Bazley's bounds for two particles in a three-dimensional trap, with dipolar repulsion

Two particles in ℝ³ have H = ½(p₁² + p₂² + r₁² + r₂²) + V in oscillator units, with V = 8/r³ at distance r. E is the lowest level with relative angular momentum 2 (as for bosons) and an unexcited centre of mass.

Bounds are rounded outwards (lower ones down, upper ones up). Gaps and other percentages come from the printed numbers.

Write the state as f(r) times the free r² exp(−r²/4). On f, H = 5 + K + V, and means ⟨…⟩ have the weight r⁶ exp(−r²/2). Here Krᵏ = k rᵏ − k(k + 5) rᵏ⁻², so Kr² = −14 + 2r² and Kr⁴ = −36r² + 4r⁴. ⟨Krᵏ⟩ = 0 and ⟨r⟩ = μ = (16/5)√(2/π) ≈ 2.553231 give ⟨r⁻³⟩ = (1/24)μ, ⟨r⁻¹⟩ = (1/6)μ, ⟨r²⟩ = 7, ⟨r³⟩ = 8μ, ⟨r⁴⟩ = 63, ⟨r⁵⟩ = 80μ, ⟨r⁶⟩ = 693, ⟨r⁷⟩ = 960μ, ⟨r⁸⟩ = 9009, ⟨r⁹⟩ = 13440μ and ⟨r¹¹⟩ = 215040μ.

K has eigenfunctions f₀ = 1, f₁ = 1 − (1/7)r² and f₂ = 1 − (2/7)r² + (1/63)r⁴, at 0, 2 and 4, and ⟨f₁²⟩ = ⟨1 − (2/7)r² + (1/49)r⁴⟩ = 1 − 2 + 9/7 = 2/7 and ⟨f₂²⟩ = ⟨1 − (4/7)r² + (50/441)r⁴ − (4/441)r⁶ + (1/3969)r⁸⟩ = 1 − 4 + 50/7 − 44/7 + 143/63 = 8/63. If P projects on the first n, Schwarz's inequality gives Bazley's V ≥ P(PV⁻¹P)⁻¹P. K plus this smaller operator is an n × n matrix with all other levels untouched, so its levels are lower bounds. V⁻¹ = r³/8 needs
⟨f₀|r³|f₀⟩ = ⟨r³⟩ = 8μ
⟨f₀|r³|f₁⟩ = ⟨r³ − (1/7)r⁵⟩ = 8μ − (80/7)μ = −(24/7)μ
⟨f₁|r³|f₁⟩ = ⟨r³ − (2/7)r⁵ + (1/49)r⁷⟩ = 8μ − (160/7)μ + (960/49)μ = (232/49)μ
⟨f₀|r³|f₂⟩ = ⟨r³ − (2/7)r⁵ + (1/63)r⁷⟩ = 8μ − (160/7)μ + (320/21)μ = (8/21)μ
⟨f₁|r³|f₂⟩ = ⟨r³ − (3/7)r⁵ + (25/441)r⁷ − (1/441)r⁹⟩ = 8μ − (240/7)μ + (8000/147)μ − (640/21)μ = −(344/147)μ
⟨f₂|r³|f₂⟩ = ⟨r³ − (4/7)r⁵ + (50/441)r⁷ − (4/441)r⁹ + (1/3969)r¹¹⟩ = 8μ − (320/7)μ + (16000/147)μ − (2560/21)μ + (10240/189)μ = (4504/1323)μ.
Normalized, V⁻¹ ≈ [[2.553, −2.047, 0.3412], [−2.047, 5.289, −3.921], [0.3412, −3.921, 8.556]], which is inverted before rounding.
n = 1 gives the level 8/(8μ) ≈ 0.392 < 2, so E − 5 ≥ 0.391.
For n = 2, inverting and adding K gives [[0.568, 0.220], [0.220, 2.274]], with lowest eigenvalue 1.421 − √(0.853² + 0.220²) ≈ 0.540 < 4, so E − 5 ≥ 0.540.
For n = 3, inverting and adding K gives [[0.660, 0.357, 0.137], [0.357, 2.480, 0.206], [0.137, 0.206, 4.206]], with lowest eigenvalue 0.590 < 6, so E − 5 ≥ 0.589.

From above, ⟨1/r³ − (1/7)/r⟩ = (1/24)μ − (1/42)μ = (1/56)μ and ⟨1/r³ − (2/7)/r + (1/49)r⟩ = (1/24)μ − (1/21)μ + (1/49)μ = (17/1176)μ give the Ritz matrix [[0.851, 0.682], [0.682, 3.033]], with lowest eigenvalue 1.942 − √(1.091² + 0.682²) ≈ 0.655. Here are the bounds on E − 5, with gaps relative to V's shift of this level, about 0.626.
n | lower | upper | gap
1 | 0.391 | 0.852 | 74%
2 | 0.540 | 0.656 | 19%
4 | 0.608 | 0.630 | 3.5%
8 | 0.6237 | 0.6261 | 0.38%
16 | 0.62565 | 0.62578 | 0.021%
32 | 0.6257595 | 0.6257615 | 0.00032%
The last step divides the gap by 0.021/0.00032 ≈ 66, and 87% of the rest is the lower bound's, measured from the middle of the final enclosure. Inner projections and Rayleigh–Ritz on 16 powers of r, odd ones included (0.098 s), give 0.625761226 ≤ E − 5 ≤ 0.625761238. Altogether 5.625761226 ≤ E ≤ 5.625761238.